A donor near a hard surface in a strong magnetic field

A unit charge sits at the origin, and the electron is kept to −0.5 < z by a hard wall, with no image forces. In effective atomic units the nonrelativistic electron has H = ½(p + A)² − 5000 − 1/r, with A = 5000(−y, x, 0), so B = 10000, and the lowest Landau level is at 0. In the 3D continuum, enclose E, the second level with L_z = −1.

Bounds, including those on constants and percentages, are rounded outwards (lower ones down, upper ones up), as are the least and greatest depths; even an exact value may get a small safety margin. Gaps and percentages come from the printed numbers.

The Landau level n costs 10000n. Let Vₙ(z) be the attraction's element between levels 0 and n. A unit charge at the origin has V₀ = √5000·[(1 − 2ζ²)g + 2ζ]/2, with ζ = √5000·|z| and g = √π exp(ζ²) erfc ζ. That peaks at ½√(5000π) ≤ 62.7, where (Vₙ/V₀)² = 1/8, 3/64 and 25/1024 for n = 1, 2, 3, and falls as 1/|z| − 0.0002/|z|³. On n ≥ 1, a computed matrix norm gives 1/r ≤ 0.73n√B, so the attraction uses at most 0.73/√10000 ≤ 0.0074 of those levels' cost. Completing the square on them puts E between the second levels of the 1D wells V₀ and
  W = V₀ + Y/0.9926,  Y = Σ Vₙχₙ over all n ≥ 1.
Freezing z gives χₙ = Vₙ/(10000n), and Schur's test allows the smoothed χₙ = (10000n + ½p_z²)⁻¹Vₙ, taken on the whole line. The table's Y is summed from unrounded Vₙ.
z | axial attraction | V₀ | V₁ | V₂ | frozen Y | smoothed Y
0 | ∞ | 62.7 | 22.2 | 14 | 0.066 | 0.048
0.005 | 200 | 57.9 | 17.8 | 9.7 | 0.039 | 0.033
0.01 | 100 | 50.0 | 12.2 | 5.4 | 0.017 | 0.017
0.02 | 50.0 | 36.8 | 5.45 | 1.6 | 0.0031 | 0.0038
0.04 | 25.0 | 22.5 | 1.43 | 0.20 | 2.1e-4 | 2.6e-4
0.1 | 10.0 | 9.81 | 0.130 | 0.0043 | 1.7e-6 | 1.8e-6
0.4 | 2.50 | 2.50 | 0.00220 | 5.0e-6 | 4.8e-10 | 4.8e-10

The nodes of u″ = −q²u, q² = 2(depth + ε), count the levels below ε. Take ε = −0.774 with the frozen W's greatest depth in each step, and ε = −0.211 with V₀'s least. Start from u(−0.5) = 0, and carry q and u′/u unrounded.
z | greatest | q | final u′/u | least | q | final u′/u
−0.5 to −0.12 | 8.23 | 3.86 | 0.401 | 1.99 | 1.89 | 2.16
−0.12 to −0.04 | 22.6 | 6.61 | −3.34 | 8.2 | 4.00 | 0.713
−0.04 to −0.01 | 50.1 | 9.93 | −7.13 | 22.5 | 6.68 | −0.629
−0.01 to 0.02 | 62.8 | 11.1 | −14.1 | 36.7 | 8.54 | −2.92
0.02 to 0.1 | 36.9 | 8.50 | 61.0 (after a node) | 9.79 | 4.38 | −5.98
0.1 to 0.4 | 9.83 | 4.26 | 0.971 | 2.49 | 2.13 | 6.96 (after a node)
0.4 to 0.6 | 2.51 | 1.86 | 0.202 | 1.66 | 1.70 | 2.60
0.6 to 0.8 | 1.67 | 1.34 | −0.159 | 1.24 | 1.43 | 1.42
0.8 to 1 | 1.26 | 0.986 | −0.368 | 0.999 | 1.26 | 0.849
1 to 1.3 | 1.01 | 0.687 | −0.576 | 0.767 | 1.05 | 0.399
1.3 to 1.6 | 0.77 | 0.0894i | −0.693 | 0.624 | 0.909 | 0.129
1.6 to 2 | 0.627 | 0.542i | −0.794 | 0.499 | 0.759 | −0.104
2 to 2.5 | 0.502 | 0.738i | −0.860 | 0.399 | 0.613 | −0.314
2.5 to 3.4 | 0.401 | 0.864i | −0.847 | 0.293 | 0.405 | −0.666
Beyond 3.4 the depths 0.295 and 0 add a node if u′/u < −0.979 and −0.650. With 1 and 2 nodes, −0.774 ≤ E ≤ −0.211.

With fine steps, and χ₁ to χ_N smoothed and used in the trial f(z)(|0⟩ + Σχₙ|n⟩):
N | lower | upper | gap/binding | seconds
0 | −0.361852 | −0.361776 | 0.021% | 0.3
1 | −0.361850 | −0.361789 | 0.017% | 0.4
3 | −0.361850 | −0.361791 | 0.016% | 0.3
10 | −0.361850 | −0.361792 | 0.016% | 0.3
Relative gaps use the electron's binding energy at the best upper bound, 0.361792. The adiabatic approximation, which keeps V₀ alone, has its level between −0.361834 and −0.361776. So the fine steps account for a gap of at most 0.017%, and that approximation misses at most 0.021% of the binding.

The adiabatic state has ⟨V₀⟩ ≈ 0.736, ⟨z⟩ ≈ 2.1 and √⟨z²⟩ ≈ 2.33 (uncertified), and rms distance from the axis √(4/10000) ≈ 0.0200.

Varying the wall's z:
wall's z | lower | upper
1 | −0.0695837 | −0.0695741
0 | −0.124742 | −0.124721
−0.2 | −0.296145 | −0.296096
−0.5 | −0.361850 | −0.361792
−1 | −0.391400 | −0.391336
−2 | −0.431837 | −0.431761